Relaxation rate of a facilitated spin chain with a softened constraint

In equilibrium the sites of an infinite chain independently hold 0 or 1, with probabilities 1/3 and 2/3. Site i is redrawn at rate 1 if at least one of the sets {i − 1, i + 1, i + 2} and {i − 1, i + 1, i + 3} holds only 1's, and at rate 1/10 otherwise. Bound the generator's gap Δ.

All bounds are rounded outwards (lower ones down, upper ones up). The percentage width comes from the printed bounds, as does the percentage after “at least”, which is rounded down.

Minus the generator is H = Σhᵢ, where hᵢ = g(1 − average over site i), and the rate g depends on the context, which is written with a dot for that site. Comparison with independent sites gives Δ ≥ 1/10.

On 2 free sites (in parentheses) between fixed ones, the nonzero blocks of H are
0(00,01,10,11)000 (and 6 more with this spectrum): [[4,−2,−2,0], [−1,3,0,−2], [−1,0,3,−2], [0,−1,−1,2]]/30, eigenvalues 0, 1/10 (×2), 1/5
0(00,01,10,11)101 (and 5 more with this spectrum): [[4,−2,−2,0], [−1,3,0,−2], [−1,0,21,−20], [0,−1,−10,11]]/30, characteristic polynomial x(10x − 1)(100x² − 120x + 17), eigenvalues 0, 1/10, (6 − √19)/10, (6 + √19)/10
1(00,01,10,11)101 (and 2 more with this spectrum): [[4,−2,−2,0], [−1,21,0,−20], [−1,0,21,−20], [0,−10,−10,20]]/30, characteristic polynomial x(10x − 7)(10x² − 15x + 2), eigenvalues 0, (15 − √145)/20, 7/10, (15 + √145)/20

On 3 free sites, the slowest blocks of H are
0(000,001,010,011,100,101,110,111)000 (and 1 more with this spectrum): [[6,−2,−2,0,−2,0,0,0], [−1,5,0,−2,0,−2,0,0], [−1,0,5,−2,0,0,−2,0], [0,−1,−1,4,0,0,0,−2], [−1,0,0,0,5,−2,−2,0], [0,−1,0,0,−1,4,0,−2], [0,0,−1,0,−1,0,4,−2], [0,0,0,−1,0,−1,−1,3]]/30, eigenvalues 0, 1/10 (×3), 1/5 (×3), 3/10
0(000,001,010,011,100,101,110,111)010 (and 4 more with this spectrum): [[6,−2,−2,0,−2,0,0,0], [−1,5,0,−2,0,−2,0,0], [−1,0,5,−2,0,0,−2,0], [0,−1,−1,4,0,0,0,−2], [−1,0,0,0,5,−2,−2,0], [0,−1,0,0,−1,22,0,−20], [0,0,−1,0,−1,0,4,−2], [0,0,0,−1,0,−10,−1,12]]/30, characteristic polynomial x(10x − 1)²(5x − 1)²(250x³ − 375x² + 125x − 11), eigenvalues 0, 1/10 (×2), 0.145, 1/5 (×2), 0.283, …

Upper bounds. A test function Σₓe^(ikx)uₓ gives Δ ≤ f/S, its Dirichlet form over its variance, per site. Below, [w] is 1 where the string w occurs and 0 elsewhere. For u = [00] at k = 0, f sums probability × rate × |change|² over one direction of each move that contributes: 0(1→0)0 2/27 × 1/30 × 4; 0(1→0)1 4/27 × 1/30 × 1; 1(1→0)0 4/27 × 1/30 × 1. S is the Fourier sum of the covariances at all distances, and both come from unrounded values. The best few distinct bounds from each length of string, with k the best multiple of π/2 or π/3 for each u:
u | mean | covariance at distance 0, 1, … | k | S | f | Δ ≤
[0] | 1/3 | 2/9 | 0 | 2/9 | 41/405 | 41/90
[00] | 1/9 | 8/81, 2/81 | 0 | 4/27 | 8/405 | 2/15
[11] | 4/9 | 20/81, 8/81 | π | 4/81 | 4/405 | 1/5
[000] | 1/27 | 26/729, 8/729, 2/729 | 0 | 46/729 | 41/3645 | 41/230
[001] | 2/27 | 50/729, −4/729, −4/729 | π/3 | 50/729 | 41/3645 | 41/250
[1100] | 4/81 | 308/6561, −16/6561, −16/6561, −16/6561 | π/3 | 340/6561 | 304/32805 | 76/425
[11001] | 8/243 | 0.0318, −64/59049, −64/59049, −64/59049, … | π/2 | 2072/59049 | 460/59049 | 115/518
[101001] | 8/729 | 0.0109, −64/531441, −64/531441, −64/531441, … | 2π/3 | 0.0109 | 0.00318 | 0.292
Optimizing u on 2, 3, 7, 9 sites (2, 4, 64, 256 parameters, 0.3 s) gives Δ ≤ 0.1314, 0.1304, 0.129073, 0.129073 at k = 0.

Lower bounds. Let εₘ be the least nonzero level of m consecutive terms with the worst fixed boundary. Terms more than 3 apart commute, so their products are ≥ 0, and ‖h‖ ≤ 1. Squaring the block and adding its translates, as Knabe did, then gives Δ ≥ (mεₘ − 3²)/(m − 3), which no length below makes positive. More flexibly, a semidefinite program makes Σᵢⱼhᵢhⱼ/(m − |i − j|) − γΣhᵢ/m + Y⊗1 − 1⊗Y ≥ 0 on the block, where Y acts on the excited states of m − 1 terms, within each class of strings that they connect. Over all translates Y cancels and only distant products are missing, so H² ≥ γH and Δ ≥ γ.
m | largest matrix | εₘ ≥ | that boundary | unknowns in Y | γ | seconds
4 | 16 | 1/10 | 0…000 | 448 | 0.12890 | 0.1
5 | 32 | 1/10 | 0…000 | 1920 | 0.129062 | 2
6 | 64 | 1/10 | 0…000 | – | not run | 0.03
7 | 128 | 0.099999 | 0…000 | – | not run | 0.1
8 | 256 | 0.099999 | 0…000 | – | not run | 0.5

What mattered at m = 5. Each version of that inequality is limited by a worst block state (uncertified), whose products at distance 0, 1, … add up to about the best γ, in units of its energy. With Y = 0 it has 36, ≈0, ≈0, 18, 46% of its energy on successive terms (averaged over degenerate states), whereas Y forces equal shares.
version | % of its energy in the leading contexts | products by distance | γ
Y = 0 | 1·100: 14, 0·111: 11, 1·000: 10, 0·100: 10, the rest: 55 | 0.1000, ≈0, ≈0, ≈0, ≈0 | 0.0999
no products beyond distance 3 | 0·011: 20, 1·011: 14, 0·111: 12, 0·010: 9, the rest: 45 | 0.114, 0.015, 0.001, −0.0003 | 0.12891
full | 0·011: 20, 1·011: 14, 0·111: 12, 0·010: 9, the rest: 45 | 0.114, 0.015, 0.001, −0.0003, 0.0001 | 0.129062

So 0.129062 ≤ Δ ≤ 0.129073, a width of 0.0085% of the upper bound. The level ε₈ ≤ 0.100001, with 36, ≈0, ≈0, ≈0, ≈0, ≈0, 18, 46% of its energy on successive terms (averaged over its degenerate states), lies at least 22% below Δ: the ends put it inside the bulk gap.